A ±J spin glass on the Cairo pentagonal lattice, repeating every 24 sites

The infinite Cairo pentagonal lattice has sites (0,0), (4,4) of type A and (1,−3), (−3,−1), (3,1), (−1,3) of type B, repeated with periods (8,0) and (0,8), with metric R² = x² + y². Spins σ = ±1 have H = −Σ J σσ′, with bonds on the pairs at R² = 8 and those at 10. The couplings have periods (16,0) and (0,16). A cell's sites are a (1,−3), b (9,−3), c (−3,−1), d (5,−1), e (0,0), f (8,0), g (3,1), h (11,1), i (−1,3), j (7,3), k (4,4), l (12,4), m (1,5), n (9,5), o (−3,7), p (5,7), q (0,8), r (8,8), s (3,9), t (11,9), u (−1,11), v (7,11), w (4,12), x (12,12). Two letters name a bond, which may cross into the next cell. Unless listed, J = 1.

Sample 1: J = −1 on ae, bv, ce, cx, df, dg, eg, ei, fh, fj, gk, hl, il, jk, km, kp, lo, mq, ot, qu.
Sample 2: J = −1 on ae, au, bx, df, fj, hl, jk, lo, mq, oq, ps, qs, sw, ux, vw.
Sample 3: J = −1 on au, aw, bf, bv, bx, ch, cx, df, dg, dw, ei, gk, il, lo, mq, pr, qs, vw.
Sample 4: J = −1 on au, ch, dg, ei, fh, fj, hl, im, lo, mq, nr, oq, ot, pr, qs, rv, vw.

Bound each sample's ground-state energy per cell, E₀, over all configurations of the infinite lattice.

Per cell, E = −S + 2W, where S is the sum of the strengths |J|, and W is that sum over the broken (positive) terms. A loop with a negative product of J is frustrated: it must break a bond. If such loops are weighted so that those through each term add to at most its strength, their total weight is at most W. Those tried here repeat no letter, and loops must close in the infinite lattice.

Sample 1 has S = 40. Its shortest candidates have 5 terms (aecxu, aegdw, auqsw, bvrtx, dfjkg, fhlnj, iloqm, kmqsp), and the best weights give W ≥ 9/2. Breaking bv, fj, mq in every cell and ae, au, aw in 1/2 of the cells would pay for these, but gives bfdwvrtx no break. Allowing up to 8, 9 terms (34, 44 candidates) gives 19/4, 5.
The certificate puts weight 1 on bvrtx, fhlnj, iloqm; 1/2 on auqsw, aegdw, aecxu, cegdwsqux. So E₀ ≥ −40 + 2·5 = −30.
Setting σ = +1 only on b, e, f, k, l, t, u, x breaks au, dg, ln, mq, rt, so W = 5 and E₀ = −30. The shortest loops proved 90% of W. A ground state can break terms with spare strength only at zero density, and here these are bf, ch, df, ei, gk, jk, km, kp, nr, ot, pr, ps, vw.

Sample 2 has S = 40. Its shortest candidates have 5 terms (aecxu, aegdw, auqsw, bfhcx, bvrtx, ceilh, dfjkg, iloqm, jkprn, kmqsp, lnrto, prvws), and the best weights give W ≥ 6.
The certificate puts weight 1/2 on auqsw, aegdw, aecxu, bvrtx, bfhcx, ceilh, dfjkg, iloqm, jkprn, kmqsp, lnrto, prvws. So E₀ ≥ −40 + 2·6 = −28.
Setting σ = +1 only on b, f, h, q, s, u, v breaks ae, ch, jk, lo, qs, rv, so W = 6 and E₀ = −28. Strength is spare on bf, bv, df, dw, eg, ei, fh, fj, gk, hl, im, jn, km, ln, oq, ot, qu, tx, ux, vw.

Sample 3 has S = 40. Its shortest candidates have 5 terms (aegdw, auqsw, bfdwv, ceilh, dfjkg, iloqm, jkprn, lnrto), and the best weights give W ≥ 4.
The certificate puts weight 1 on auqsw, bfdwv, ceilh, lnrto. So E₀ ≥ −40 + 2·4 = −32.
Setting σ = −1 only on a, b, c, e, g, o, q, r, t, u, v, x, and reversing all spins with each step of (0,16), breaks aw, df, il, nr, so W = 4 and E₀ = −32. Strength is spare on ae, bx, cx, dg, eg, fh, fj, gk, im, jk, jn, km, kp, mq, oq, pr, ps, rv, tx, ux.

Sample 4 has S = 40. Its shortest candidates have 5 terms (aecxu, aegdw, bfdwv, bvrtx, ceilh, fhlnj, lnrto, prvws), and the best weights give W ≥ 4.
The certificate puts weight 1 on aegdw, ceilh, lnrto, prvws. So E₀ ≥ −40 + 2·4 = −32.
Setting σ = −1 only on b, c, d, f, i, l, q, r, t, u, v, x breaks ce, dw, ln, rv, so W = 4 and E₀ = −32. Strength is spare on au, bf, bv, bx, cx, df, fh, fj, gk, im, jk, jn, km, kp, mq, oq, qs, qu, tx, ux.

All this took 0.3 s, with the cell's loops already listed.